The spinless Salpeter equation for a particle of mass 0.5 in a power-law potential

In the continuum in three dimensions (ħ = c = 1), H = √(p² + 0.25) + V(r), with V = r^(2/3). Bound the lowest level E for ℓ = 0, 1 and 3. Gaps are relative to the kinetic energy, without the rest mass.

Bounds are rounded outwards (lower ones down, upper ones up). Gaps and other percentages come from the printed numbers.

Two local substitutes for the root give lower bounds. One is Herbst's inequality, which in the sector ℓ is |p| ≥ C/r with C = 2Γ(ℓ/2 + 1)²/Γ(ℓ/2 + ½)². It's applied after √(p² + 0.25) ≥ s|p| + 0.5√(1 − s²) for any s in [0, 1]. The other uses that the square root is operator monotone: for any φ(r), 0.25 + p² ≥ M = 0.25 + φ′ + (2ℓ + 2)φ/r − φ², so H ≥ V + √M if M ≥ 0. From above, the root lies below each tangent (0.25 + p² + μ²)/(2μ), which gives a Schrödinger operator, and Ritz's method can take it exactly in momentum space. All bounds are proved in interval arithmetic. Brackets show the gap to the best bound on the other side.

For ℓ = 0, where the kinetic energy is about 0.564 (uncertified):
- With C = 2/π and s = 0.83, V + 0.83C/r ≥ 1.5186, with its minimum at r ≈ 0.87, and the mass adds about 0.2789, so E ≥ 1.797 (82%).
- φ = 5/(5 + r) gives M = 0.25 + 10/(r(5 + r)) − 30/(5 + r)² and E ≥ 2.030 (41%), tightest at r ≈ 1.2.
- φ = 0.3/(5 + r) + 1.05r e^(−0.5r) gives M = 0.25 + 0.6/(r(5 + r)) + 3.15e^(−0.5r) − 0.525r e^(−0.5r) − 0.39/(5 + r)² − 0.63r e^(−0.5r)/(5 + r) − 1.1025r²e^(−r) and E ≥ 2.202 (10%), tightest at r ≈ 0.32 and 1.5.
- The best φ solves a Klein–Gordon problem: a validated node count shows 0.25 + p² ≥ max(2.222 − V, 0)², so E ≥ 2.222 (6.8%).
- The nonrelativistic tangent μ = 0.5 adds 0.5 to the level of p² + V, at most 2.0224, so E ≤ 2.523 (53%).
- The tangent μ = 1.07 adds about 0.6518 to the level of p²/2.14 + V, at most 1.6721, so E ≤ 2.324 (18%).
- The radial function e^(−1.1r) has ⟨V⟩ ≈ 1.1860 and ⟨p²⟩ = 1.21, so Jensen's inequality would put its kinetic term below 1.2084. Its momentum density, ∝ p²/(p² + 1.21)⁴, gives about 1.0881, so E ≤ 2.275 (9.4%).
- Polynomials of 4, 6 and 8 terms times e^(−1.5r) give E ≤ 2.26051, 2.26044 and 2.26044 (1.5 s).
So 2.222 ≤ E ≤ 2.26044, a gap of 6.8%. The last Ritz step gained under 0.1% of that.

For ℓ = 1, where the kinetic energy is about 0.751 (uncertified):
- With C = π/2 and s = 0.9, V + 0.9C/r ≥ 2.2512, with its minimum at r ≈ 1.6, and the mass adds about 0.2179, so E ≥ 2.469 (44%).
- φ = 1.41r e^(−0.5r) gives M = 0.25 + 7.05e^(−0.5r) − 0.705r e^(−0.5r) − 1.9881r²e^(−r) and E ≥ 2.698 (13%), tightest at r ≈ 0 and 2.2.
- φ = 0.94r e^(−0.5r) + 0.5r/(1 + r) gives M = 0.25 + 2.5/(1 + r) + 4.7e^(−0.5r) − 0.47r e^(−0.5r) − 0.5r/(1 + r)² − 0.25r²/(1 + r)² − 0.94r²e^(−0.5r)/(1 + r) − 0.8836r²e^(−r) and E ≥ 2.729 (9.0%), tightest at r ≈ 0 and 2.1.
- The best φ gives E ≥ 2.776 (2.7%).
- The nonrelativistic tangent μ = 0.5 adds 0.5 to the level of p² + V, at most 2.6747, so E ≤ 3.175 (53%).
- The tangent μ = 1.26 adds about 0.7292 to the level of p²/2.52 + V, at most 2.1229, so E ≤ 2.853 (10%).
- The radial function r e^(−1.3r) has ⟨V⟩ ≈ 1.5129 and ⟨p²⟩ = 1.69, so Jensen's inequality would put its kinetic term below 1.3929. Its momentum density, ∝ p⁴/(p² + 1.69)⁶, gives about 1.2954, so E ≤ 2.809 (4.4%).
- Polynomials of 4, 6 and 8 terms times r e^(−2r) give E ≤ 2.79673, 2.79663 and 2.79663 (1.6 s).
So 2.776 ≤ E ≤ 2.79663, a gap of 2.7%. The last Ritz step gained under 0.1% of that.

For ℓ = 3, where the kinetic energy is about 1.03 (uncertified):
- With C = 9π/8 and s = 0.94, V + 0.94C/r ≥ 3.168, with its minimum at r ≈ 2.6, and the mass adds about 0.171, so E ≥ 3.33 (22%).
- φ = 18/(10 + r) gives M = 0.25 + 144/(r(10 + r)) − 342/(10 + r)² and E ≥ 3.463 (9.4%), tightest at r ≈ 2.8.
- φ = 8/(10 + r) + 0.42r e^(−0.2r) gives M = 0.25 + 3.78e^(−0.2r) − 0.084r e^(−0.2r) + 64/(r(10 + r)) − 0.1764r²e^(−0.4r) − 6.72r e^(−0.2r)/(10 + r) − 72/(10 + r)² and E ≥ 3.509 (4.9%), tightest at r ≈ 2.5.
- The best φ gives E ≥ 3.5515 (0.82%).
- The nonrelativistic tangent μ = 0.5 adds 0.5 to the level of p² + V, at most 3.64726, so E ≤ 4.1473 (58%).
- The tangent μ = 1.5 adds about 0.83333 to the level of p²/3 + V, at most 2.77132, so E ≤ 3.6047 (5.2%).
- The radial function r³ e^(−1.5r) has ⟨V⟩ ≈ 2.05473 and ⟨p²⟩ = 2.25, so Jensen's inequality would put its kinetic term below 1.58114. Its momentum density, ∝ p⁸/(p² + 2.25)¹⁰, gives about 1.51295, so E ≤ 3.5677 (1.6%).
- Polynomials of 4, 6 and 8 terms times r³ e^(−1.5r) give E ≤ 3.560057, 3.559998 and 3.559977 (1.6 s).
So 3.5515 ≤ E ≤ 3.559977, a gap of 0.82%. The last Ritz step gained 0.25% of that.

The step from ℓ = 0 to ℓ = 1 is therefore between 0.515 and 0.575.